Certified bond orders and charges of a seven-site cluster with 10 bonds in the Hubbard model

The seven sites have one orbital each, and the 10 bonds are 1–2–3–4–5–6, 1–4, 1–6, 2–4, 2–5 and 3–7. The Hamiltonian is H = −t Σ hᵢⱼ + U Σ nᵢ↑nᵢ↓, where hᵢⱼ = Σσ (c†ᵢσ cⱼσ + h.c.) hops along a bond. Here t = 1 and U = 8, so energies are in units of t.

Consider the lowest state of this finite lattice model with four electrons and total spin S = Sᶻ = 0, or the equal mixture if there are several. We bound its expectation values of 12 local operators X, such as h₂₄, n₇, n₇↑n₇↓ and S₃·S₇. A bond's order is ⟨hᵢⱼ⟩/2.

Bounds are rounded outwards (lower ones down, upper ones up, after a tiny safety margin that can shift even round values). Ratios and percentages come from the printed numbers.

The one-electron levels are −3.223, −1.153, −0.195, 0, 1, 1.127 and 2.444, so four free electrons close a shell below a gap of 0.958. Site by site, the frontier orbitals are (0.28, −0.08, −0.58, −0.08, 0.28, 0.49, −0.50) at −1.153 and (0.06, −0.31, 0.12, −0.31, 0.06, 0.62, 0.63) at −0.195. A Lanczos vector of spin 0 over 441 determinants shows that the lowest singlet has ⟨H⟩ ≤ −6.6346, against −5.3896 for the best determinant found, a correlation energy of 1.2450. So that singlet's ⟨X⟩ lies between the least and greatest values over all moments that obey its ceiling on ⟨H⟩, make ⟨A†B⟩ a positive semidefinite matrix, and have ⟨A†Z⟩ = 0 for Z = Σnᵢ − 4 and the total Sᶻ and S⁺. They are also invariant under spin rotations and the four permutations of the sites that preserve H. A and B run over 1, cᵢσ, nᵢ, nᵢ↑nᵢ↓, cᵢ↑cᵢ↓ and the spins Sᵢ and the families below, together with adjoints, spin-rotated images and i ↔ j.

level | added | moments | ⟨H⟩ ≥ | room under the ceiling | room/correlation energy | seconds for all X
1 | nᵢ↓cᵢ↑ on the 7 sites | 126 | −7.2726 | 0.6380 | 51% | 1.3
2 | Sᶻᵢcⱼ↑ + S⁻ᵢcⱼ↓ on the 10 bonds; Sᶻᵢcₖ↑ + S⁻ᵢcₖ↓ on the 7 pairs i, k two bonds apart | 381 | −6.7356 | 0.1010 | 8.1% | 4.7
3 | S⁺ᵢcⱼ↓ on the 10 bonds; c†ᵢσ cⱼσ′ and cᵢσ cⱼσ′ on the 10 bonds; Sᵢ×Sⱼ on the 10 bonds; nᵢcⱼ↑ on the 10 bonds | 684 | −6.6825 | 0.0479 | 3.8% | 16
4 | stationarity conditions, ⟨[H, A†B]⟩ = 0, true of any eigenstate, for A and B of the form cᵢ↑ or nᵢ↓cᵢ↑ | 704 | −6.6821 | 0.0475 | 3.8% | 16

Each end of each interval on ⟨X⟩ has its own verified certificate.

X | free electrons | level 1 | level 2 | level 3 | level 4 | symmetry-averaged trial state
h₁₂ | 0.690 | [0.25, 0.91] | [0.52, 0.77] | [0.565, 0.735] | [0.600, 0.699] | 0.657
h₁₆ | 0.928 | [0.25, 1.17] | [0.55, 0.92] | [0.612, 0.860] | [0.654, 0.819] | 0.733
h₂₃ | 0.890 | [0.07, 1.10] | [0.55, 0.92] | [0.621, 0.865] | [0.664, 0.810] | 0.740
h₂₄ | 1.046 | [0.32, 1.43] | [0.77, 1.14] | [0.826, 1.078] | [0.883, 1.008] | 0.957
h₃₇ | 1.309 | [0.13, 1.51] | [0.64, 1.14] | [0.731, 1.067] | [0.801, 0.982] | 0.927
h₂₄ − h₁₂ | 0.356 | [−0.38, 1.00] | [0.09, 0.53] | [0.155, 0.453] | [0.222, 0.380] | 0.300
n₁ | 0.461 | [0.20, 0.93] | [0.35, 0.62] | [0.393, 0.567] | [0.423, 0.548] | 0.471
n₇ | 0.526 | [0.05, 1.06] | [0.43, 0.91] | [0.511, 0.842] | [0.557, 0.803] | 0.691
n₃↑n₃↓ | 0.206 | [−0.001, 0.124] | [0.002, 0.062] | [0.0068, 0.0493] | [0.0154, 0.0325] | 0.0248
n₇↑n₇↓ | 0.069 | [−0.001, 0.101] | [−0.001, 0.033] | [−0.0001, 0.0219] | [0.0023, 0.0124] | 0.0058
S₁·S₂ | −0.045 | [−0.51, 0.33] | [−0.101, −0.016] | [−0.078, −0.034] | [−0.075, −0.039] | −0.056
S₃·S₇ | −0.161 | [−0.68, 0.68] | [−0.37, −0.01] | [−0.302, −0.057] | [−0.287, −0.067] | −0.182

Level 2 proves that ⟨h₂₄⟩ > ⟨h₁₂⟩ and that the interaction lowers ⟨n₇↑n₇↓⟩. No level proves that the interaction lowers ⟨S₃·S₇⟩, as in the trial state. Subtracting level 4's intervals of h₂₄ and h₁₂ would give [0.184, 0.408], 1.42 times as wide as bounding the difference itself. Stationarity narrows the intervals by 10% for S₃·S₇ up to 60% for n₃↑n₃↓.

A worse trial state raises the ceiling. At level 3 the interval for h₁₂ then grows like this:

ceiling raised by | room | interval | width/√room
0 | 0.0479 | [0.565, 0.735] | 0.78
0.05 | 0.0979 | [0.524, 0.766] | 0.77
0.1 | 0.1479 | [0.492, 0.789] | 0.77
0.7 | 0.7479 | [0.250, 0.916] | 0.77

From the first row to the third, the width goes as the room to the power 0.49, near the ½ expected if the least energy at fixed ⟨X⟩ is quadratic in ⟨X⟩.